Effective mass along ∇z from the ground state's density, in a hexagonal lattice with space group P3m1

In the infinite continuum, H = −∇² + (∇²√ρ)/√ρ has ground state √ρ, where

ρ = 1 + 0.6 C₁ − 0.1 C₂
C₁ = cos z
C₂ = sin(x + z) − sin(y − z) − sin(x − y − z)

The coordinates are the phases of the reciprocal basis vectors, in which ∇² = ∂x² + ∂x∂y + ∂y² + 0.5∂z². For small k along ∇z the lowest band is φ|k|². Bound φ = m/m*, which is also a mean-field condensate's superfluid fraction at this density.

Bounds are rounded outwards (lower ones down, upper ones up). Percentages come from the printed numbers.

For periodic u, the state √ρ exp(iκ(z + u)) has energy κ²J, where J = ⟨ρ|∇(z + u)|²⟩ is a mean over the cell. The best u is exact to order κ², so φ = min J/0.5. Subdividing the cell proves 0.12 ≤ ρ ≤ 1.88, so φ ≥ 0.12. By Cauchy–Schwarz, any conserved current also gives a lower bound. A uniform one gives φ ≥ 1/⟨1/ρ⟩ ≥ 0.75, and straight streamlines (Leggett) the mean of each line's harmonic mean, φ ≥ 0.77. At fixed z, ρ averages to 1 + 0.6 cos z, so the best u(z) gives the harmonic mean of that, φ ≤ 0.81.

Any u has a residual r = ∇·ρ∇(z + u), and correcting it would lower J by exactly ⟨r (−∇·ρ∇)⁻¹ r⟩. Replacing ρ there by its extremes puts the minimum between J − R/0.12 and J − R/1.88, where R = ⟨r (−∇²)⁻¹ r⟩. These seven waves are needed, with −∇²f = tf:

wave | t | mean square
f₁ = sin z | 0.5 | 1/2
f₂ = cos(x + z) + cos(y − z) + cos(x − y − z) | 1.5 | 3/2
f₃ = cos x + cos y + cos(x − y) | 1 | 3/2
f₄ = sin 2z | 2 | 1/2
f₅ = cos(x + 2z) + cos(y − 2z) + cos(x − y − 2z) | 3 | 3/2
f₆ = sin(x − 2z) − sin(y + 2z) − sin(x − y + 2z) | 3 | 3/2
f₇ = sin(2x + 2z) − sin(2y − 2z) − sin(2x − 2y − 2z) | 6 | 3/2

∇z·∇C₁ = −0.5 f₁ and ∇z·∇C₂ = 0.5 f₂. So u = 0 has r = −0.3 f₁ − 0.05 f₂ and R = 0.3²×(1/2)/0.5 + 0.05²×(3/2)/1.5 ≈ 0.09250, giving −0.55 ≤ φ ≤ 0.91, which gains nothing from below. Next vary u in f₁ and f₂.

−∇·(C₁∇f₁) = (1/2) f₄
−∇·(C₂∇f₁) = −(1/2) f₅
−∇·(C₁∇f₂) = (1/2) f₃ + f₅
−∇·(C₂∇f₂) = −(3/2) f₆ + (3/2) f₇

With coefficients c₁ and c₂, J = 0.5 + 0.3 c₁ + 0.15 c₂ + 0.25 c₁² + 2.25 c₂². Near its minimum, u = −0.6 f₁ − 0.03 f₂ has J ≈ 0.408 and
r = −0.005 f₂ + 0.009 f₃ + 0.18 f₄ + 0.048 f₅ + 0.0045 f₆ − 0.0045 f₇.
Then R ≈ 0.00941 (its largest parts being 86% from f₄, 12% from f₅ and 1.3% from f₃), so 0.65 ≤ φ ≤ 0.81. The best u has the symmetry of ∇z·∇ρ, and all such waves up to a cutoff give:

symmetrized waves in u | J/0.5 ≤ | φ ≥ | φ ≤ | width/(1 − φ) | time
8 with t ≤ 1.5 | 0.82 | 0.65 | 0.81 | 76% | 1 ms
19 with t ≤ 4 | 0.794 | 0.770 | 0.793 | 11% | 1 ms
43 with t ≤ 7.5 | 0.7905 | 0.7863 | 0.7902 | 1.9% | 1 ms
96 with t ≤ 13.5 | 0.78972 | 0.78948 | 0.78971 | 0.11% | 2 ms
216 with t ≤ 25.5 | 0.789672 | 0.789649 | 0.789671 | 0.010% | 4 ms
481 with t ≤ 47.5 | 0.7896669 | 0.7896657 | 0.7896669 | 0.00057% | 26 ms

So 1.2663567 ≤ m*/m ≤ 1.2663587. Second order in ρ − 1 gives 1 − 0.09250/0.5, which is provably too high, by about 12% of 1 − φ. Along ∇x, φ lies in [0.993, 0.994], so that direction is lighter.

Changing the modulation gives:

ρ | second order | certified φ
1 + 0.3 C₁ − 0.05 C₂ | 0.954 | [0.952, 0.953]
1 − 0.1 C₂ | 0.995 | [0.994, 0.995]
1 + 0.6 C₁ | 0.820 | [0.799, 0.801]